A particle in a polyiamond of 28 triangles

▲A ▼B ▲C ▼D ▲E ▼F ▲G
▼H ▲I ▼J ▲K ▼L ▲M ··
▲N ▼O ▲P ▼Q ▲R ▼S ··
▼T ▲U ▼V ▲W ▼X ▲Y ▼Z
·· ▼a ·· ▼b ·· ·· ··

These equilateral triangles of side 1 are joined along their common edges. Bound the lowest eigenvalue λ₁ of the continuum −∇² with hard walls. How fast do the bounds converge?

Bounds are rounded outwards (lower ones down, upper ones up), and the tabulated levels μ are rounded down. Gaps and errors come from the printed numbers.

The area is 7√3, so Faber–Krahn gives λ₁ ≥ 1.498. Along the three lattice directions, chord lengths ℓ are at most (5, 4, 4) in V; (4, 4, 4) in C; (5, 4, 3) in E, K, P and Q. Each chord costs at least π²/ℓ², |∇ψ|² is 2/3 of the three squared derivatives' sum, and no triangle, listed or not, has a smaller Σ1/ℓ² than the first, so λ₁ ≥ (2π²/3)(1/25 + 1/16 + 1/16) ≥ 1.085.

Crouzeix–Raviart functions are linear on each triangle and match only at edge midpoints. Their lowest level μ obeys μu = 16u − 4s, where s sums u over the other edges of an edge's two triangles. By Collatz–Wielandt, the largest s/u for any positive u on the 33 inner edges bounds μ from below:

edge | u | s | s/u ≤
AB | 12 | 14 + 26 = 40 | 3.334
AH | 14 | 12 + 37 = 49 | 3.500
BC | 26 | 12 + 29 + 52 = 93 | 3.577
CD | 29 | 26 + 52 + 25 = 103 | 3.552
CJ | 52 | 26 + 29 + 61 + 71 = 187 | 3.597
DE | 25 | 29 + 20 + 40 = 89 | 3.560
EF | 20 | 25 + 40 + 6 = 71 | 3.550
EL | 40 | 25 + 20 + 63 + 35 = 143 | 3.575
FG | 6 | 20 | 3.334
HI | 37 | 14 + 61 + 58 = 133 | 3.595
IJ | 61 | 52 + 37 + 58 + 71 = 218 | 3.574
IO | 58 | 37 + 61 + 41 + 69 = 208 | 3.587
JK | 71 | 52 + 61 + 63 + 79 = 255 | 3.592
KL | 63 | 40 + 71 + 79 + 35 = 225 | 3.572
KQ | 79 | 71 + 63 + 80 + 70 = 284 | 3.595
LM | 35 | 40 + 63 + 21 = 124 | 3.543
MS | 21 | 35 + 40 = 75 | 3.572
NO | 41 | 58 + 19 + 69 = 146 | 3.561
NT | 19 | 41 + 24 = 65 | 3.422
OP | 69 | 58 + 41 + 80 + 69 = 248 | 3.595
PQ | 80 | 79 + 69 + 69 + 70 = 287 | 3.588
PV | 69 | 69 + 80 + 46 + 52 = 247 | 3.580
QR | 70 | 79 + 80 + 40 + 52 = 251 | 3.586
RS | 40 | 21 + 70 + 52 = 143 | 3.575
RX | 52 | 70 + 40 + 45 + 30 = 185 | 3.558
TU | 24 | 19 + 46 + 20 = 85 | 3.542
UV | 46 | 69 + 24 + 20 + 52 = 165 | 3.587
Ua | 20 | 24 + 46 = 70 | 3.500
VW | 52 | 69 + 46 + 45 + 27 = 187 | 3.597
WX | 45 | 52 + 52 + 27 + 30 = 161 | 3.578
Wb | 27 | 52 + 45 = 97 | 3.593
XY | 30 | 52 + 45 + 9 = 106 | 3.534
YZ | 9 | 30 | 3.334

So μ ≥ 16 − 4×187/52 = 21/13, from CJ and VW. Liu's bound 1/λ₁ ≤ 1/μ + (0.1893h)² allows for what such functions miss on triangles of side h. With h = 1 it gives λ₁ ≥ 1.526. From above, take a continuous piecewise linear ψ with these values on the lattice with h = 1/2, where dots lie on the wall:

     ·   ·   ·   ·   ·   ·   ·
   ·   4   7   8   6   3   1   ·
 ·   4  10  14  14   9   ·   ·   ·
   ·   8  16  19  16   9   ·
     ·  13  20  20  15   6   ·
   ·   9  17  20  17   9   ·
 ·   5  11  15  15  10   ·   ·   ·
   ·   5   8   9   8   3   1   ·
     ·   2   ·   3   ·   ·   ·
       ·   ·   ·   ·
         ·       ·

With Σψ² = 5105 and Σψψ′ = 13436 over neighbouring pairs, λ₁ ≤ 32(15315 − 13436)/(15315 + 13436) ≤ 2.092. On finer meshes, the same two methods give:

h | edges | μ | lower | upper | gap/upper | time
1/2 | 150 | 1.8374 | 1.8076 | 2.0837 | 13% | 9 ms
1/4 | 636 | 1.898469 | 1.89043 | 1.98758 | 4.9% | 20 ms
1/8 | 2616 | 1.92216 | 1.92009 | 1.95598 | 1.8% | 50 ms
1/16 | 10608 | 1.931475 | 1.93095 | 1.94478 | 0.71% | 0.4 s (also bounding λ₂ to λ₅)

Given λ₂ ≥ 4.11 from the last mesh, Lehmann–Goerisch with 2553 quartic functions narrows this to 1.937785 ≤ λ₁ ≤ 1.937841.

Against λ₁ ≈ 1.93781, halving h divides the lower bound's error by 2.75, 2.67 and 2.58 in turn, and the upper bound's by 2.93, 2.74 and 2.61. The widest corners are 300°, where ψ grows as r^(3/5), so the factor should tend to 2^(6/5) = 2.30 rather than 4.